Weighted clusters for the spin-1 bilinear-biquadratic model on the honeycomb lattice, J = −1, b = 2

Spins 1 sit on the infinite honeycomb lattice. Its 2D cell has two sites (A1, A2), and A2(−1,0) is A2 shifted by (−1,0) cells. Each cell's three bonds are equivalent, with J = −1: A1–A2, A1–A2(−1,0), A1–A2(0,−1).
H = Σ J [Sᵢ·Sⱼ + b (Sᵢ·Sⱼ)²] counts each bond once, with b = 2 and ħ = 1. Bound the ground-state energy per site, e.

Bounds are rounded outwards (lower ones down, upper ones up), and a tiny safety margin can shift even round values. Unless stated otherwise, gaps and percentages come from the printed numbers.

Let c be the mean of ⟨S·S⟩ over the bonds and q that of ⟨(S·S)²⟩ over the bonds. Then e = −1.5 c − 3q. One bond has S·S = −2, −1, 1 at total spin 0, 1, 2, with levels −6, −1, −3. Term by term, e ≥ −(3/2) × 6 = −9.0000.

Any state bounds e from above. These repeat a unit along the given cell vectors, perhaps with commuting or disjoint gates on top, so that interval arithmetic can evaluate them on the infinite lattice.
optimized unit | repeated by | e ≤
two unentangled spins | (1,0) (0,1) | −6 + 10⁻⁶
one 10-site cluster | (2,−3) (1,1) | −6.3109
one 10-site cluster joined by two 3-site and two 2-site gates | (2,−3) (1,1) | −6.4016

For Anderson's cluster bound, spread one cell's total couplings, −3 for c and −6 for q, over the matching terms in a cluster, to make an operator W. Averaged over its symmetry copies, ⟨W⟩ = 2e in the ground state, so e ≥ λ/2 for its lowest eigenvalue λ. The weights can be tuned, and other terms added with weights that cancel over equivalent places, since neither changes that average. These are six of 18 clusters tried with tuned weights, each the best trade-off of bound and simplicity in its size range, except III, picked as a weaker contrast:
I, A1 with its three neighbours: A1, A2, A2(−1,0), A2(0,−1)
II, A1 with two of its three neighbours and two further sites: A1, A2(−1,0), A2(0,−1), A1(1,−1), A1(−1,1)
III, a hexagon: A1, A2, A1(1,0), A2(1,−1), A1(1,−1), A2(0,−1)
IV, A1 with two of its three neighbours and four further sites: A1, A2(−1,0), A2(0,−1), A1(1,−1), A1(−1,1), A1(−1,0), A1(0,−1)
V, A1 with its three neighbours and four further sites: A1, A2, A2(−1,0), A2(0,−1), A1(1,−1), A1(−1,1), A1(−1,0), A1(0,−1)
VI, A1 with its three neighbours and six further sites: A1, A2, A2(−1,0), A2(0,−1), A1(1,0), A1(−1,0), A1(0,1), A1(0,−1), A1(1,−1), A1(−1,1)

The table has certified lower bounds on e, with the number of free weights in brackets. The gap is from a row's best bound to the best trial state's energy, relative to 2.4016, that state's depth below the infinite-temperature energy −4.
cluster | sites | bonds | equal weights | tuned weights | added pair terms | added four-site terms | gap | seconds
I | 4 | 3 | −7.0001 | none free | none free | none free | 25% | <0.1
II | 5 | 4 | −7.1574 | −7.0517 (2) | −7.0517 (4) | none free | 27% | 0.1
III | 6 | 6 | −7.0517 | none free | none free | none free | 27% | 0.1
IV | 7 | 6 | −6.7971 | −6.7422 (4) | −6.6361 (12) | −6.6360 (19) | 9.8% | 0.7
V | 8 | 7 | −6.8291 | −6.6671 (6) | −6.5839 (20) | −6.5818 (53) | 7.5% | 7
VI | 10 | 9 | −6.7530 | −6.6096 (2) | −6.5773 (8) | not run | 7.3% | 21
On VI, tuned weights close 41% of the gap from −6.7530 and added pair terms 9.2%. The 4 sites of I beat the 6 of III by 0.0516.

Number the sites of VI from 1 to 10. Each row's terms share its weight evenly.
for | terms | equal weight | mean in a ground state of that W | tuned weight
c | 1–2, 1–3, 1–4 | −1 | −0.371 | −2.9
c | 2–5, 2–7, 3–6, 3–10, 4–8, 4–9 | −2 | −0.795 | −0.1
q | 1–2, 1–3, 1–4 | −2 | 2.225 | −4.6
q | 2–5, 2–7, 3–6, 3–10, 4–8, 4–9 | −4 | 2.755 | −1.4
Equal weights let q be 2.225 on 1–2 but 2.755 on the equivalent 2–5. Tuning gives these two terms the weights −1.5 and −0.23, and both means become 2.487 in a mixture of the tuned W's lowest states. For total Sᶻ = 0, 1, 2, 3, 4, W's lowest levels are −13.2194, −13.1775, −13.1775, −13.0638, −13.0638, and no other sector goes below the least of them. With these rounded weights, interval Cholesky factorization proves W ≥ −13.2195, so e ≥ −6.6098. The table's −6.6096 comes from a separate certificate, with the weights tuned to seven decimals.

That optimum still tells apart operators that the lattice makes equivalent. Added terms equalize the sets (a) and (b) in turn.
set | added terms | mean just before its turn | weight
(a) | (S·S)² on 1–5, 1–6, 1–7, 1–8, 1–9, 1–10 | 1.951 | −0.13
(a) | (S·S)² on 2–3, 2–4, 3–4 | 2.020 | −0.94
(a) | (S·S)² on 5–7, 6–10, 8–9 | 2.123 | 1.16
(a) | (S·S)² on 5–9, 6–8, 7–10 | 2.250 | −0.09
(b) | S·S on 1–5, 1–6, 1–7, 1–8, 1–9, 1–10 | −0.051 | −0.14
(b) | S·S on 2–3, 2–4, 3–4 | −0.053 | −0.54
(b) | S·S on 5–7, 6–10, 8–9 | 0.013 | 0.8
(b) | S·S on 5–9, 6–8, 7–10 | −0.033 | −0.12
The four earlier weights are now −0.62, −2.38, −2.13, −3.87. With this rounding, W ≥ −13.1545, so e ≥ −6.5773, a gain of 0.0325. With unrounded weights, the two steps bring 49% and 51% of the gain.

So −6.5773 ≤ e ≤ −6.4016, which is 0.4016 to 0.5773 below the unentangled state's −6. Diagonalizing 12 sites with periods (2,−2) (1,2) gives an uncertified −6.5579.
uncertified mean | optimum of cluster VI | best trial state | difference × coefficient in e
c | −0.5397 | −0.4814 | −0.0875
q | 2.4623 | 2.3746 | 0.2631
The last column adds up to 0.1756, which differs from cluster VI's gap of 0.1757 owing to rounding.

Retuning cluster V, without added terms, at other values of b gives these bounds, beside its uncertified means:
b | e ≥ | c | q
0.5 | −2.2501 | 1.00 | 1.00
1 | −3.0001 | 0.21 | 1.79
1.5 | −4.7926 | −0.50 | 2.46
2.5 | −8.5750 | −0.67 | 2.56
3 | −10.4980 | −0.71 | 2.57
4 | −14.3649 | −0.76 | 2.58
Used as a trial state at another b, the original ground state has energy e + (−1.5 q)(b − 2), which can't be below that row's bound. Since e ≤ −6.4016, b = 4 gives q ≤ (−14.3649 + 6.4016)/(−3) ≤ 2.655 and b = 1 gives q ≥ (−3.0001 + 6.4016)/1.5 ≥ 2.267.